The monomer–dimer gas on a two-dimensional net with coordination 2, 3, 4 and 5

The infinite net has sites A, B, C and D in each cell (r₁,r₂). The bonds are A–B, A–D, A–D(−1,0), B–C, C–C(0,1), C–D, D–D(0,1) and their translates, where a bare letter means cell 0. Dimers cover bonds, no two sharing a site, with activity z = 1/4. Bound the pressure p = lim (ln Z)/N per site.

Bounds are rounded outwards (lower ones down, upper ones up). Gaps and percentages come from the printed numbers.

By Heilmann–Lieb the matching polynomial's roots are real, with squares x ≤ 4(5 − 1) = 16. So p is the mean of g(x) = ½ ln(1 + (1/4)x), whose derivatives alternate in sign. By Godsil, ⟨xᵏ⟩ counts closed walks of length 2k on the tree of self-avoiding paths.

From A, the paths of 1, 2, … steps number 3, 9, 29, 76, 194, and the closed walks of 2, 4, … steps 3, 3² + 1 + 2×4 = 18, 3³ + 2×3×9 + 1² + 2×4² + 29 = 143, then 1295 and 12552.
From B, the paths of 1, 2, … steps number 2, 5, 18, 52, 138, and the closed walks of 2, 4, … steps 2, 2² + 2 + 3 = 9, 2³ + 2×2×5 + 2² + 3² + 18 = 59, then 470 and 4167.
From C, the paths of 1, 2, … steps number 4, 11, 30, 78, 212, and the closed walks of 2, 4, … steps 4, 4² + 1 + 2×3 + 4 = 27, 4³ + 2×4×11 + 1² + 2×3² + 4² + 30 = 217, then 1914 and 17893.
From D, the paths of 1, 2, … steps number 5, 15, 39, 100, 262, and the closed walks of 2, 4, … steps 5, 5² + 2×2 + 3 + 2×4 = 40, 5³ + 2×5×15 + 2×2² + 3² + 2×4² + 39 = 363, then 3503 and 35072.
With two rings of 4 bonds per cell, the mean first departs from that on the tree of all non-reversing paths at k = 4: 3599/2 − 8×2/4 = 3591/2.

For k = 0, 1, …, the moments mₖ = ⟨xᵏ⟩ begin 1, 7/2, 47/2, 391/2, 3591/2, 17421, 349925/2, 3598385/2. The means of (16 − x)xᵏ begin 25/2, 65/2, 361/2, 2665/2, 11307, 207547/2.

A Gauss, Radau or Lobatto rule replaces the spectrum by a few weighted nodes with the same moments up to order K, fixing none, one or both ends of x's range as nodes. The others are the roots of a polynomial that is orthogonal under the weight which vanishes at those ends. The rule integrates a Hermite interpolant of g, whose remainder has one sign, so rules with a node at 0 give lower bounds and the others upper bounds.
K = 1: Lobatto gives (25/32) g(0) + (7/32) g(16), so p ≥ 0.176.
   Gauss gives g(7/2), so p ≤ 0.315.
K = 2: Radau gives (45/94) g(0) + (49/94) g(47/7), so p ≥ 0.256.
   Radau gives (125/134) g(13/5) + (9/134) g(16) ≈ 0.234 + 0.054, so p ≤ 0.288.
K = 3: Lobatto gives (150/361) g(0) + 0.56019 g(361/65) + (33/1358) g(16) ≈ 0 + 0.24386 + 0.01956, so p ≥ 0.2634.
   Gauss, from the roots of 15x² − 151x + 176, gives 0.70788 g(1.3454) + 0.29212 g(8.7213) ≈ 0.10262 + 0.16899, so p ≤ 0.2717.
K = 4: Radau, from the roots of 66x² − 845x + 1987, gives 0.2921 g(0) + 0.5103 g(3.104) + 0.19755 g(9.6990) ≈ 0 + 0.14655 + 0.12159, so p ≥ 0.2681.
   Radau, from the roots of 600x² − 5395x + 5363, gives 0.657985 g(1.1381) + 0.334024 g(7.8535) + 0.00799113 g(16) ≈ 0.08238 + 0.18143 + 0.00643, so p ≤ 0.2703.
K = 5: Lobatto, from the roots of 42904x² − 507845x + 1061429, gives 0.2654 g(0) + 0.5023 g(2.711) + 0.229596 g(9.12583) + 0.002685 g(16) ≈ 0 + 0.12996 + 0.13641 + 0.00216, so p ≥ 0.26853.
   Gauss, from the roots of 9288x³ − 147615x² + 568543x − 336752, gives 0.51869 g(0.72124) + 0.338022 g(4.88850) + 0.143288 g(10.2834) ≈ 0.042993 + 0.134949 + 0.091189, so p ≤ 0.26914.
K = 6: Radau, from the roots of 336752x³ − 6311016x² + 32891417x − 41080825, gives 0.2053 g(0) + 0.44285 g(1.8270) + 0.24118 g(6.2778) + 0.11064 g(10.636) ≈ 0 + 0.08330 + 0.11380 + 0.07176, so p ≥ 0.26886.
   Radau, from the roots of 9014144x³ − 134544520x² + 473389639x − 248897943, gives 0.4850 g(0.6358) + 0.3468075 g(4.384452) + 0.167309 g(9.90572) + 0.0008603 g(16) ≈ 0.035772 + 0.128333 + 0.104234 + 0.000692, so p ≤ 0.26904.

Gaps are relative to the last row's midpoint, p ≈ 0.269, and some odd K are skipped.
K | p ≥ | p ≤ | gap/p
6 | 0.26886 | 0.26904 | 0.067%
7 | 0.268896 | 0.268946 | 0.019%
8 | 0.268922 | 0.268937 | 0.0056%
10 | 0.2689272 | 0.2689285 | 0.00048%
12 | 0.26892763 | 0.26892775 | 4.5×10⁻⁵%
These rules and 15 exact moments took 0.9 s. The Mayer series begins 7/16 − 47/128 + 391/768 − 3591/4096 ≈ −0.2973, with growing terms from the second on. Over a range of z, K = 8 gives:
z | p ≥ | p ≤
1/16 | 0.092054 | 0.092055
1/8 | 0.162186 | 0.162188
1/4 | 0.268922 | 0.268937
1/2 | 0.41744 | 0.41768
1 | 0.6075 | 0.6094
5/2 | 0.912 | 0.925

The covered share of the sites is ρ = ⟨zx/(1 + zx)⟩. Its derivatives in x alternate too, and the rules without the top node are Padé approximants. These are the first few.
ρ ≤ 7z/(2 + 7z) ≤ 0.4667
ρ ≥ 49z/(14 + 94z) ≥ 0.3266
ρ ≤ (105z + 352z²)/(30 + 302z + 352z²) ≤ 0.3785
ρ ≥ (462z + 2813z²)/(132 + 1690z + 3974z²) ≥ 0.3628
ρ ≤ (65016z + 596769z² + 673504z³)/(18576 + 295230z + 1137086z² + 673504z³) ≤ 0.3684
K = 12 gives 0.3670217 ≤ ρ ≤ 0.3670233. The Bethe approximation, which ignores rings, gives p ≈ 0.268839, and that lies 0.033% of p below the lower bound.